A sum of squares for three coupled anharmonic coordinates

(a) A particle in three dimensions has H = −∇² + V with V = 9x⁴ + 4x²z² + y²z² + 9z⁴ − xy + y²/2 (ħ²/2m = 1). E₀ is its lowest energy. Enclose E₀ between a sum of squares and a Gaussian.
(b) As in (a), with V = 9x⁴ + 4x²z² + 9y²z² + 9z⁴ − xy + y²/2.

Bounds are rounded outwards (lower ones down, upper ones up). Gaps and percentages come from the rounded numbers as printed.

(a) For any real vector field W, H = ΣAᵢ†Aᵢ + U with Aᵢ = ∂ᵢ + Wᵢ and U = V + div W − |W|². So E₀ ≥ min U.

W = (x/2, y/2, z/2) has div W = 3/2 and |W|² = x²/4 + y²/4 + z²/4, so
  U = 9x⁴ + 4x²z² + y²z² + 9z⁴ − x²/4 − xy + y²/4 − z²/4 + 3/2
    = 9(x² + z²/9 − 5/72)² + (80/9)(z² − 1/160)² + 2x²z² + y²z² + (x − y/2)² + 233/160
and E₀ ≥ 233/160 > 1.45.

W = (2x, y/2, 9z/4) has div W = 19/4 and |W|² = 4x² + y²/4 + 81z²/16, so
  U = 9x⁴ + 4x²z² + y²z² + 9z⁴ − 4x² − xy + y²/4 − 81z²/16 + 19/4
    = 9(x² + z²/6 − 5/18)² + (35/4)(z² − 29/120)² + x²z² + y²z² + (x − y/2)² + 4537/1280
and E₀ ≥ 4537/1280 > 3.54.

W = (7x/3 − y/6, 2y/3 − x/6, 7z/3) has div W = 16/3 and |W|² = 197x²/36 − xy + 17y²/36 + 49z²/9, so
  U = 9x⁴ + 4x²z² + y²z² + 9z⁴ − 197x²/36 + y²/36 − 49z²/9 + 16/3
    = 9(x² + 23z²/108 − 197/648)² + (11135/1296)(z² − 127/510)² + x²z²/6 + y²z² + y²/36 + 36433/9180
and E₀ ≥ 36433/9180 > 3.96.

Upper bound. Let ψ² be Gaussian with covariance C = [[α, κ, 0], [κ, β, 0], [0, 0, δ]] and mean 0, so that its kinetic energy is tr C⁻¹/4. Here ⟨V⟩ = 27α² + 4αδ + βδ + 27δ² − κ + β/2. With α = 1/6, β = 2/3, δ = 1/6 and κ = 0, E₀ ≤ (3/2 + 3/8 + 3/2) + (3/4 + 1/9 + 1/9 + 3/4 + 1/3) = 391/72 < 5.44.

So 3.96 ≤ E₀ ≤ 5.44, a gap of 28% of the zero-point energy (5.33). Numerically (uncertified) E₀ ≈ 5.328. On the same scale the lower bounds 1.45, 3.54 and 3.96 miss it by 73%, 34% and 26%, and the upper by 2.1%.

(b) W = (x/2, y/2, z/2) has div W = 3/2 and |W|² = x²/4 + y²/4 + z²/4, so
  U = 9x⁴ + 4x²z² + 9y²z² + 9z⁴ − x²/4 − xy + y²/4 − z²/4 + 3/2
    = 9(x² + z²/9 − 5/72)² + (80/9)(z² − 1/160)² + 2x²z² + 9y²z² + (x − y/2)² + 233/160
and E₀ ≥ 233/160 > 1.45.

W = (2x, y/2, 2z) has div W = 9/2 and |W|² = 4x² + y²/4 + 4z², so
  U = 9x⁴ + 4x²z² + 9y²z² + 9z⁴ − 4x² − xy + y²/4 − 4z² + 9/2
    = 9(x² + 2z²/9 − 5/18)² + (77/9)(z² − 13/77)² + 9y²z² + (x − y/2)² + 1097/308
and E₀ ≥ 1097/308 > 3.56.

W = (13x/6 − y/6, 2y/3 − x/6, 13z/6) has div W = 5 and |W|² = 85x²/18 − 17xy/18 + 17y²/36 + 169z²/36, so
  U = 9x⁴ + 4x²z² + 9y²z² + 9z⁴ − 85x²/18 − xy/18 + y²/36 − 169z²/36 + 5
    = 9(x² + z²/6 − 47/162)² + (35/4)(z² − 59/270)² + x²z² + 9y²z² + (1/2)(x − y/18)² + 17y²/648 + 74351/19440
and E₀ ≥ 74351/19440 > 3.82.

Upper bound. Here ⟨V⟩ = 27α² + 4αδ + 9βδ + 27δ² − κ + β/2. With α = 1/6, β = 1/3, δ = 1/6 and κ = 0, E₀ ≤ (3/2 + 3/4 + 3/2) + (3/4 + 1/9 + 1/2 + 3/4 + 1/6) = 217/36 < 6.03.

So 3.82 ≤ E₀ ≤ 6.03, a gap of 38% of the zero-point energy (5.88). Numerically (uncertified) E₀ ≈ 5.871. On the same scale the lower bounds 1.45, 3.56 and 3.82 miss it by 75%, 39% and 35%, and the upper by 2.7%.